One qubit and two modes with transverse and quadrature coupling

With Pauli matrices X, Y, Z and untruncated oscillators a and b, in units of a's quantum,
H = 1.5Z + a†a + b†b + 0.6X(a + a†) + [0.4iYb† + h.c.].
Bound the ground energy E from below, by sums of squares and by constraints on the ground state's moments.

Bounds are rounded outwards (lower ones down, upper ones up). Gaps and percentages come from the printed numbers, unless stated otherwise.

H is real and commutes with Z(−1)^(a†a + b†b). A Ritz state with up to 6 quanta gives E ≤ −1.63595913, which is S ≈ 0.136 below the uncoupled level at −1.500. Dropping the squares A†A with A = 0.6X + a and A†A with A = 0.4iY + b leaves −0.52 + 1.5Z, so E ≥ −2.0200, a gap of 2.8 S.

Any other squares A†A may be dropped too, if what remains acts on the qubit alone. Letting A combine a, a†, b, b† and qubit operators of the same symmetry gives −1.6443, closing 98% of that gap. Further terms in A, the best pair first:
Za and Za†: −1.6375, 99.6% closed (in their place, the pair with Zb would reach about −1.6403).
Zb and Zb†: −1.63627, 99.9% closed.

Pruned and rounded, such a certificate is H = R + Σ Qᵢⱼvᵢ†vⱼ, with Q positive semidefinite and given by its lower triangle:
v = (X, iY, a, b, b†, Za, Za†, Zb),
Q = [0.724; −0.75, 0.819; 0.065, −0.02, 0.133; −0.108, 0.144, 0, 0.625; 0.14, −0.151, 0, 0, 0.031; −0.193, 0.314, 0, −0.172, −0.059, 0.795; −0.213, 0.221, 0, 0.059, −0.041, 0, 0.072; 0.105, −0.032, 0.213, 0, 0, 0, 0, 0.344].
Expanding reproduces H's terms with oscillators, here up to adjoints:
Xa: 0.065 + 0.314 + 0.221 = 0.6
iYb: −0.105 − 0.144 − 0.151 = −0.4
a†a: 0.133 + 0.795 + 0.072 = 1
b†b: 0.625 + 0.031 + 0.344 = 1
iYa: 0.193 − 0.213 + 0.02 = 0
Xb: −0.108 + 0.14 − 0.032 = 0
Zab: 0.059 − 0.059 = 0
Zb†a: 0.213 − 0.172 − 0.041 = 0
What remains is R = −1.646, so E ≥ −1.646. This short version closes 97% of the first gap.

Allowing every A that is linear in the oscillators is the same as minimizing ⟨H⟩ over moments of degree 2 with all ⟨A†A⟩ ≥ 0, and gives −1.63627. An eigenstate also has ⟨[H, O]⟩ = 0, which that optimum violates. For example, with shares from unrounded bounds:
[H, Xa] = −0.6 − Xa + 3iYa − 0.8(Zab − Zb†a) has the mean 0.0028. Imposed alone, it closes under 1% of what is left.
[H, iYa] = −0.6Z + 3Xa − iYa − 1.2(Za² + Za†a) has the mean 0.0028. Imposed alone, it closes under 1% of what is left.
[H, iYb] = 0.4 + 3Xb − iYb − 1.2(Zab + Za†b) has the mean −2.4e-4. Imposed alone, it closes under 1% of what is left.
A ground state has ⟨O†[H, O]⟩ ≥ 0 as well, since O cannot lower its energy. The cases that limit the fourth moments are
O = a²: ⟨1.2Xa†²a + 2a†²a²⟩ ≤ 0.
O = ab: ⟨0.4iYa†b†a + 0.6Xa†b†b + 2a†b†ab⟩ ≤ 0.
O = b²: ⟨0.8iYb†²b + 2b†²b²⟩ ≤ 0.

In the table O runs over the products whose commutator fits the degree, and ⟨Oᵢ†[H, Oⱼ]⟩ is a positive matrix.
constraints | moments | lower bound | gap/S | time
degree 2: squares | 17 | −1.63627 | 0.0023 | 8 ms
and [H, O] | 17 | −1.63610 | 0.0010 | 9 ms
and O†[H, O] | 17 | −1.63610 | 0.0010 | 10 ms
degree 4: squares alone | 75 | −1.63627 | 0.0023 | 30 ms
and O†[H, O] for O = a², ab, b² | 75 | −1.63595994 | 6.0e-6 | 30 ms
and [H, O] | 75 | −1.63595960 | 3.5e-6 | 30 ms
and O†[H, O] | 75 | −1.63595915 | 1.5e-7 | 40 ms
Squares of degree 4 alone gain nothing, as their quartic terms cannot cancel. The solver's residuals are bounded with the ground state's ‖aᵏψ‖ ≤ 0.6ᵏ and ‖bᵏψ‖ ≤ 0.4ᵏ, which follow from taking those powers for O. Maximizing ⟨H⟩ under the last row's constraints gives E ≤ −1.6359591 with no trial state.

With ⟨H⟩ held below the Ritz bound, the sixth row encloses these moments of the equal mixture of ground states:
moment | first row's optimum (uncertified) | proved
⟨Z⟩ | −0.931 | [−0.9314, −0.9313]
⟨Xa⟩ | −0.172 | [−0.1701, −0.1700]
⟨iYb⟩ | 0.101 | [0.1009, 0.1010]
⟨a²⟩ | 0.103 | [0.1020, 0.1021]
⟨a†a⟩ | 0.035 | [0.0345, 0.0346]
⟨b†b⟩ | 0.011 | [0.0113, 0.0114]